Adsorbed layer on the checkerboard lattice, with V₁, V₂, V₂′ and W

The infinite checkerboard lattice consists of the integer points (x, y) with x + y odd, with metric R² = x² + y². Only symmetries that also keep the grid of points with x and y both even count. Each site has an occupation n = 0 or 1, and H = Σ V nᵢnⱼ + Σ W nᵢnⱼnₖ, counting each pair once, with couplings labelled by symmetry class. The particles model adatoms on the bridge sites of an fcc(100) face, ignoring any lower symmetry of the substrate. W acts on every image of the right triangle (1,0), (0,1), (2,1) (2 per site).

class | R² | example | pairs per site
1 | 2 | (1,0) to (0,1) | 2
2 | 4 | (−1,0) to (1,0) | 1
2′ | 4 | (0,1) to (2,1) | 1

Bound the least energy per site E₀ at each coverage θ from 0 to 1, for (V₁, V₂, V₂′, W) = (10, 2, 3, −2), (4, 1, 1, 1), (12, 2, −6, 1), (12, −6, 6, −1), (8, 1, −4, 3), (20, −3, 1, −2), (3, −1, −1, 1), (8, 3, 6, 3), (20, 15, 2, −5) and (−4, 3, 2, 1).

With spatial averages θ = ⟨n⟩, P = ⟨nᵢnⱼ⟩ and T = ⟨nᵢnⱼnₖ⟩, the energy per site is E = 2V₁P₁ + V₂P₂ + V₂′P₂′ + 2WT. An inequality that holds in every state of a small cluster can be averaged over all the cluster's symmetry images. That makes it a linear constraint on these moments in any configuration, periodic or not. Below, a, b, c, … are the values on a cluster's sites, in order, and brackets give the classes of their pairs. Coexisting domains of two structures attain the chord between their points (θ, E). Kanamori's method proves a chord to be E₀ by writing E minus the chord as a sum of nonnegative terms.

For (10, 2, 3, −2), E = 20P₁ + 2P₂ + 3P₂′ − 4T. A search of periodic cells suggests these structures, with moments (θ, P₁, P₂, P₂′, T):
I: the empty lattice; (0, 0, 0, 0, 0); E = 0
II: particles only at (1,0), with periods (2,2), (2,−2) (4-site √2×√2 cell); (1/4, 0, 0, 0, 0); E = 0
III: particles only where x ≡ 0 mod 2 (2-site cell); (1/2, 0, 1/2, 1/2, 0); E = 5/2
IV: vacancies only where y ≡ 1 mod 4 (4-site cell); (3/4, 1/2, 1/2, 3/4, 1/2); E = 45/4
V: the full lattice; (1, 1, 1, 1, 1); E = 21

On the right triangle a (1,0), b (0,1), c (2,1) [ab, ac in class 1; abc in T], ⟨ab(1−c) + ac(1−b)⟩ = 2P₁ − 2T, so L₁ = P₁ − T ≥ 0.
Chord I–II is exact, as E = 4L₁ + 16P₁ + 2P₂ + 3P₂′ ≥ 0.
On the square a (1,0), b (0,1), c (2,1), d (1,2) [ab, ac, bd, cd in class 1; ad, bc in 2′], the integer N = a+b+c+d has ⟨N⟩ = 4θ and ⟨N²⟩ = 4θ + 8P₁ + 4P₂′, so (N−1)(N−2) ≥ 0 gives L₂ = 1 − 4θ + 4P₁ + 2P₂′ ≥ 0.
On the square a (0,−1), b (−1,0), c (1,0), d (0,1) [ab, ac, bd, cd in 1; ad, bc in 2], N = a+b+c+d has ⟨N⟩ = 4θ and ⟨N²⟩ = 4θ + 8P₁ + 4P₂, so (N−1)(N−2) ≥ 0 gives L₃ = 1 − 4θ + 4P₁ + 2P₂ ≥ 0.
Chord II–III is exact, as E − (10θ − 5/2) = 4L₁ + (3/2)L₂ + L₃ + 6P₁ ≥ 0.
On (1,0), (0,1) [in class 1], L₄ = ⟨(1−a)(1−b)⟩ = 1 − 2θ + P₁ ≥ 0.
On (1,0), (0,1), (2,1) [ab, ac in 1; bc in 2′; abc in T], L₅ = ⟨(1−a)(1−b)(1−c)⟩ = 1 − 3θ + 2P₁ + P₂′ − T ≥ 0.
On the sites of L₃, N = a+b+c+d has ⟨N⟩ = 4θ and ⟨N²⟩ = 4θ + 8P₁ + 4P₂, so (N−2)(N−3) ≥ 0 gives L₆ = 3 − 8θ + 4P₁ + 2P₂ ≥ 0.
Chord III–IV is exact, as E − (35θ − 15) = L₁ + 9L₄ + 3L₅ + L₆ ≥ 0.
On (−1,0), (1,0) [in class 2], L₇ = ⟨(1−a)(1−b)⟩ = 1 − 2θ + P₂ ≥ 0.
Chord IV–V is exact, as E − (39θ − 18) = L₁ + 13L₄ + 3L₅ + 2L₇ ≥ 0.

So at chemical potential μ the ground state has θ = 1/4 for 0 < μ < 10, θ = 1/2 for 10 < μ < 35 and θ = 3/4 for 35 < μ < 39. A linear program at fixed θ also bounds E₀, starting from the range that the one-site moment leaves each term alone (Fréchet's inequalities). The table gives its bound at the θ of II, III and IV as larger clusters are admitted, and the worst gap there, relative to the 13/4 by which III beats a random arrangement with the same θ, which has E = 23/4.

θ | 1/4 | 1/2 | 3/4 | gap
each term alone (Fréchet) | −1 | −2 | 19/2 | 138%
plus L on ≤ 3 sites | 0 | 3/2 | 45/4 | 31%
plus L on ≤ 4 sites | 0 | 5/2 | 45/4 | 0

For (4, 1, 1, 1), E = 8P₁ + P₂ + P₂′ + 2T. The candidates are:
I: θ = 0, E = 0
II: θ = 1/4, E = 0
III: θ = 1/2, E = 1
VI: vacancies only at (0,1), with periods (2,2), (2,−2) (4-site √2×√2 cell); (3/4, 1/2, 1/2, 1/2, 1/4); E = 11/2
V: θ = 1, E = 12

Chord I–II is exact, as E = 8P₁ + P₂ + P₂′ + 2T ≥ 0.
Chord II–III is exact, as E − (4θ − 1) = (1/2)L₂ + (1/2)L₃ + 4P₁ + 2T ≥ 0.
On the sites of L₅, ⟨b(1−a)(1−c) + c(1−a)(1−b)⟩ = 2θ − 2P₁ − 2P₂′ + 2T, so L₈ = θ − P₁ − P₂′ + T ≥ 0.
On the sites of L₂, N = a+b+c+d has ⟨N⟩ = 4θ and ⟨N²⟩ = 4θ + 8P₁ + 4P₂′, so (N−2)(N−3) ≥ 0 gives L₉ = 3 − 8θ + 4P₁ + 2P₂′ ≥ 0.
Chord III–VI is exact, as E − (18θ − 8) = 2L₄ + (1/2)L₆ + 2L₈ + (3/2)L₉ ≥ 0.
On (0,1), (2,1) [in class 2′], L₁₀ = ⟨(1−a)(1−b)⟩ = 1 − 2θ + P₂′ ≥ 0.
Chord VI–V is exact, as E − (26θ − 14) = 10L₄ + L₇ + 2L₈ + 3L₁₀ ≥ 0.
So θ = 1/4 for 0 < μ < 4, θ = 1/2 for 4 < μ < 18 and θ = 3/4 for 18 < μ < 26.

For (12, 2, −6, 1), E = 24P₁ + 2P₂ − 6P₂′ + 2T. The candidates are:
I: θ = 0, E = 0
VII: particles only where y ≡ 1 mod 4 (4-site cell); (1/4, 0, 0, 1/4, 0); E = −3/2
III: θ = 1/2, E = −2
IV: θ = 3/4, E = 19/2
V: θ = 1, E = 22

Chord I–VII is exact, as E + 6θ = 4L₁ + 6L₈ + 26P₁ + 2P₂ ≥ 0.
Chord VII–III is exact, as E − (−2θ − 1) = 4L₁ + L₃ + 6L₈ + 22P₁ ≥ 0.
Chord III–IV is exact, as E − (46θ − 25) = 4L₁ + 22L₄ + L₆ + 6L₈ ≥ 0.
Chord IV–V is exact, as E − (50θ − 28) = 4L₁ + 26L₄ + 2L₇ + 6L₈ ≥ 0.
So θ = 1/4 for −6 < μ < −2, θ = 1/2 for −2 < μ < 46 and θ = 3/4 for 46 < μ < 50.

For (12, −6, 6, −1), E = 24P₁ − 6P₂ + 6P₂′ − 2T. The candidates are:
I: θ = 0, E = 0
VIII: particles only where y ≡ 0 mod 4 (4-site cell); (1/4, 0, 1/4, 0, 0); E = −3/2
III: θ = 1/2, E = 0
IX: vacancies only where y ≡ 0 mod 4 (4-site cell); (3/4, 1/2, 3/4, 1/2, 1/4); E = 10
V: θ = 1, E = 22

On the sites of L₇, L₁₁ = ⟨b(1−a)⟩ = θ − P₂ ≥ 0.
Chord I–VIII is exact, as E + 6θ = 2L₁ + 6L₁₁ + 22P₁ + 6P₂′ ≥ 0.
Chord VIII–III is exact, as E − (6θ − 3) = 2L₁ + 3L₂ + 6L₁₁ + 10P₁ ≥ 0.
Chord III–IX is exact, as E − (40θ − 20) = 12L₄ + 2L₅ + 2L₉ + 6L₁₁ ≥ 0.
Chord IX–V is exact, as E − (48θ − 26) = 20L₄ + 2L₅ + 4L₁₀ + 6L₁₁ ≥ 0.
So θ = 1/4 for −6 < μ < 6, θ = 1/2 for 6 < μ < 40 and θ = 3/4 for 40 < μ < 48.

For (8, 1, −4, 3), E = 16P₁ + P₂ − 4P₂′ + 6T. The candidates are:
I: θ = 0, E = 0
VII: θ = 1/4, E = −1
III: θ = 1/2, E = −3/2
VI: θ = 3/4, E = 8
V: θ = 1, E = 19

Chord I–VII is exact, as E + 4θ = 4L₈ + 20P₁ + P₂ + 2T ≥ 0.
Chord VII–III is exact, as E − (−2θ − 1/2) = (1/2)L₃ + 4L₈ + 18P₁ + 2T ≥ 0.
Chord III–VI is exact, as E − (38θ − 41/2) = 16L₄ + (1/2)L₆ + 6L₈ + L₉ ≥ 0.
Chord VI–V is exact, as E − (44θ − 25) = 22L₄ + L₇ + 6L₈ + 2L₁₀ ≥ 0.
So θ = 1/4 for −4 < μ < −2, θ = 1/2 for −2 < μ < 38 and θ = 3/4 for 38 < μ < 44.

For (20, −3, 1, −2), E = 40P₁ − 3P₂ + P₂′ − 4T. The candidates are:
I: θ = 0, E = 0
VIII: θ = 1/4, E = −3/4
III: θ = 1/2, E = −1
V: θ = 1, E = 34

Chord I–VIII is exact, as E + 3θ = 4L₁ + 3L₁₁ + 36P₁ + P₂′ ≥ 0.
Chord VIII–III is exact, as E − (−θ − 1/2) = 4L₁ + (1/2)L₂ + 3L₁₁ + 34P₁ ≥ 0.
Chord III–V is exact, as E − (70θ − 36) = 3L₁ + 35L₄ + L₅ + 3L₁₁ ≥ 0.
So θ = 1/4 for −3 < μ < −1 and θ = 1/2 for −1 < μ < 70.

For (3, −1, −1, 1), E = 6P₁ − P₂ − P₂′ + 2T. The candidates are:
I: θ = 0, E = 0
III: θ = 1/2, E = −1
IX: θ = 3/4, E = 9/4
V: θ = 1, E = 6

Chord I–III is exact, as E + 2θ = L₈ + L₁₁ + 7P₁ + T ≥ 0.
Chord III–IX is exact, as E − (13θ − 15/2) = 6L₄ + 2L₈ + (1/2)L₉ + L₁₁ ≥ 0.
Chord IX–V is exact, as E − (15θ − 9) = 8L₄ + 2L₈ + L₁₀ + L₁₁ ≥ 0.
So θ = 1/2 for −2 < μ < 13 and θ = 3/4 for 13 < μ < 15.

For (8, 3, 6, 3), E = 16P₁ + 3P₂ + 6P₂′ + 6T. The candidates are:
I: θ = 0, E = 0
II: θ = 1/4, E = 0
X: particles only where x + y ≡ 1 mod 4 (4-site √2×√2 cell); (1/2, 1/4, 0, 0, 0); E = 4
VI: θ = 3/4, E = 14
V: θ = 1, E = 31

Chord I–II is exact, as E = 16P₁ + 3P₂ + 6P₂′ + 6T ≥ 0.
Chord II–X is exact, as E − (16θ − 4) = 3L₂ + L₃ + P₂ + 6T ≥ 0.
On the square a (1,0), b (0,1), c (2,1), d (1,2), add these lines, whose means follow the arrows:
  a + b + c + d → 4θ
  −2(ab + ac + bd + cd) → −8P₁
  −2(ad + bc) → −4P₂′
  3(abc + abd + acd + bcd) → 12T
Over 2⁴ states the least sum is 0, so L₁₂ = θ − 2P₁ − P₂′ + 3T ≥ 0.
Chord X–VI is exact, as E − (40θ − 16) = (3/2)L₆ + (7/2)L₉ + L₁₀ + 2L₁₂ ≥ 0.
Chord VI–V is exact, as E − (68θ − 37) = 22L₄ + 3L₇ + 6L₈ + 12L₁₀ ≥ 0.
So θ = 1/4 for 0 < μ < 16, θ = 1/2 for 16 < μ < 40 and θ = 3/4 for 40 < μ < 68.

For (20, 15, 2, −5), E = 40P₁ + 15P₂ + 2P₂′ − 10T. The candidates are:
I: θ = 0, E = 0
II: θ = 1/4, E = 0
XI: particles only where 2x + y ≡ 0, 1, 5, 6 mod 8 (8-site cell); (1/2, 1/4, 0, 3/8, 1/4); E = 33/4
IV: θ = 3/4, E = 24
V: θ = 1, E = 47

Chord I–II is exact, as E = 10L₁ + 30P₁ + 15P₂ + 2P₂′ ≥ 0.
On the sites of L₁₂, add:
  −4(a + b + c + d) → −16θ
  4(ab + ac + bd + cd) → 16P₁
  4(ad + bc) → 8P₂′
  −3(abc + abd + acd + bcd) → −12T
Over 2⁴ states the least sum is −4, so L₁₃ = 1 − 4θ + 4P₁ + 2P₂′ − 3T ≥ 0.
Chord II–XI is exact, as E − (33θ − 33/4) = 7L₁ + (29/4)L₃ + L₁₃ + (1/2)P₂ ≥ 0.
Chord XI–IV is exact, as E − (63θ − 93/4) = 7L₁ + (29/4)L₆ + (1/2)L₇ + L₁₃ ≥ 0.
Chord IV–V is exact, as E − (92θ − 45) = 7L₁ + 29L₄ + 15L₇ + L₁₃ ≥ 0.
So θ = 1/4 for 0 < μ < 33, θ = 1/2 for 33 < μ < 63 and θ = 3/4 for 63 < μ < 92. At θ = 1/2 the linear program's bound, with Fréchet's inequalities always kept, drops from 33/4 to 23/3 without L₁ and 8 without L₁₃. No other single L matters there.

For (−4, 3, 2, 1), E = −8P₁ + 3P₂ + 2P₂′ + 2T. The candidates are:
I: θ = 0, E = 0
X: θ = 1/2, E = −2
V: θ = 1, E = −1

On (1,0), (0,1), (2,1) [ab, ac in 1; bc in 2′], (b+c−a)(b+c−a−1) ≥ 0 gives L₁₄ = θ − 2P₁ + P₂′ ≥ 0.
On the sites of L₁, L₁₅ = ⟨a(1−b)(1−c)⟩ = θ − 2P₁ + T ≥ 0.
Chord I–X is exact, as E + 4θ = 2L₁₄ + 2L₁₅ + 3P₂ ≥ 0.
Chord X–V is exact, as E − (2θ − 3) = 3L₇ + 2L₁₄ + 2L₁₅ ≥ 0.
So θ = 1/2 for −4 < μ < 2. At θ = 1/2 the linear program's bound drops from −2 to −5/2 without L₁₄ and −11/5 without L₁₅. No other single L matters there.

The searches whose results were kept took 0.6 s.